Cutting a C₂₂H₁₄ hydrocarbon with one pentagon, three hexagons and one heptagon into fragments: lower bounds in the Hubbard model

The molecule is C₂₂H₁₄, with the SMILES C1=CC=C2C=C3C(=CC=C4C5=CC=CC=C5C=C34)C=CC2=C1. Its 22 carbons, numbered in that order, have one π orbital each, and the 26 bonds are 1–2–…–18, 19–20–21–22, 1–22, 4–21, 6–18, 7–19, 10–18 and 11–16. The Hamiltonian is H = −t Σ hᵢⱼ + U Σ nᵢ↑nᵢ↓, where hᵢⱼ = Σσ (c†ᵢσ cⱼσ + h.c.) hops along a bond. Here t = 1 and U = 2, so energies are in units of t.

We bound E₀, the lowest energy of this finite lattice model with 22 π electrons, using interacting pieces of at most seven atoms.

Bounds are rounded outwards (lower ones down, upper ones up), unless marked “about”. Gaps and percentages come from the printed numbers.

From above, the best determinant found gives −19.470 and a matrix-product state of bond dimension 300 gives E₀ ≤ −20.855, with a hopping energy of −29.1. For a lower bound, put xᵢ = nᵢ − 1 and qᵢ = xᵢ²/2. Since Σxᵢ = 0, the on-site terms equal 2Σqᵢ, and any multiple μΣxᵢ can be subtracted. If H is cut into pieces, E₀ is at least the sum of their lowest eigenvalues, each taken over all electron numbers N and spins S (Anderson's bound).

Start with the bonds. Each term is shared equally among those of the 26 pieces that contain it. Here μ = 0. Like pieces share a row.

piece | how many | N, S | energy ≥
−h₁₂ + q₁ + q₂ | 8 | 2, 0 | −1.5616
−h₃₄ + q₃ + (2/3)q₄ | 12 | 2, 0 | −1.6263
−h₄,₂₁ + (2/3)(q₄ + q₂₁) | 6 | 2, 0 | −1.6943

So E₀ ≥ −8×1.5616 − 12×1.6263 − 6×1.6943 = −42.1742.

The next table tunes the shares, then adds a free-electron piece that spans the whole graph (its minimum is −Σ|one-electron levels|), and then lets overlapping pieces trade terms Sᵢ·Sⱼ, xᵢxⱼ and longer hops that cancel in the sum. Each entry has its own tuned μ.

pieces | how many | atoms in each | equal | tuned | free piece | trades | gap/hopping energy | seconds
bonds | 26 | 2 | −42.18 | −42.16 | −27.87 | −27.87 | 24% | 4.6
stars (an atom and its neighbours) | 22 | 3–4 | −26.17 | −24.19 | −23.91 | −23.83 | 10% | 9.5
connected triples | 38 | 3 | −28.91 | −27.41 | −24.87 | −24.76 | 13% | 15
pentagons, hexagons and heptagons | 5 | 5–7 | −25.05 | −24.93 | −23.41 | −23.15 | 7.9% | 42
connected sets of four | 64 | 4 | −29.21 | −24.00 | −23.69 | −22.77 | 6.6% | 230
bonds with all their neighbours | 26 | 4–6 | −26.28 | −23.78 | −23.46 | −21.98 | 3.9% | 120

For the bonds with all their neighbours, the three steps remove 46%, 6% and 27% of the equal shares' gap. The connected sets of four end above the pentagons, hexagons and heptagons, although the latter have up to seven atoms. Without the free piece, the tuned bonds do worse than simply dropping U, which gives about −30.51.

Here is a whole certificate on the pentagons, hexagons and heptagons, with the shares from the column “free piece” rounded. Here μ = 0. A piece's slack is its mean in the trial state less its bound.

piece | copies | N, S | energy ≥ | slack
−0.9(h₁₂ + h₁,₂₂ + h₂₃) − 0.5(h₃₄ + h₂₁,₂₂) − 0.1h₄,₂₁ + 2(q₁ + q₂ + q₃ + q₂₂) + q₄ + 0.8q₂₁ | 1 | 6, 0 | −3.092 | 0.246
−0.5(h₄₅ + h₅₆) − 0.4(h₄,₂₁ + h₆₇) − 0.6(h₇,₁₉ + h₂₀,₂₁) − 0.8h₁₉,₂₀ + q₄ + 2(q₅ + q₁₉ + q₂₀) + 1.6q₆ + 1.1q₇ + 1.2q₂₁ | 1 | 7, 1/2 | −2.636 | 0.529
−0.1(h₆₇ + h₆,₁₈) − 0.5(h₇₈ + h₉,₁₀) − 0.7h₈₉ − 0.2h₁₀,₁₈ + 0.4q₆ + 0.9q₇ + 2(q₈ + q₉) + 1.3q₁₀ + 0.5q₁₈ | 1 | 6, 0 | −1.476 | 0.392
−0.3(h₁₀,₁₁ + h₁₀,₁₈ + h₁₁,₁₆) − 0.5(h₁₆,₁₇ + h₁₇,₁₈) + 0.7q₁₀ + q₁₁ + q₁₆ + 2q₁₇ + 1.5q₁₈ − 0.1x₁₇ | 1 | 5, 1/2 | −1.196 | 0.434
−0.5(h₁₁,₁₂ + h₁₅,₁₆) − 0.1h₁₁,₁₆ − 0.9(h₁₂,₁₃ + h₁₃,₁₄ + h₁₄,₁₅) + q₁₁ + q₁₆ + 2(q₁₂ + q₁₃ + q₁₄ + q₁₅) − 0.1(x₁₁ + x₁₆) | 1 | 6, 0 | −3.070 | 0.249
−0.1(h₁₂ + h₁,₂₂ + h₂₃ + h₁₂,₁₃ + h₁₃,₁₄ + h₁₄,₁₅) − 0.5(h₃₄ + h₄₅ + h₄,₂₁ + h₅₆ + h₆₇ + h₇₈ + h₉,₁₀ + h₁₀,₁₈ + h₁₁,₁₂ + h₁₅,₁₆ + h₁₆,₁₇ + h₁₇,₁₈ + h₂₁,₂₂) − 0.9h₆,₁₈ − 0.4(h₇,₁₉ + h₂₀,₂₁) − 0.3h₈₉ − 0.7h₁₀,₁₁ − 0.6h₁₁,₁₆ − 0.2h₁₉,₂₀ + 0.1(x₁₁ + x₁₆ + x₁₇) | 1 | free | −12.063 | 0.828

So E₀ ≥ −3.092 − 2.636 − 1.476 − 1.196 − 3.070 − 12.063 = −23.533. The slacks add up to 2.678, which is this certificate's gap, and 31% of that lies in the free piece. The best entry in the table of all the cuts gives −21.98 ≤ E₀ ≤ −20.855.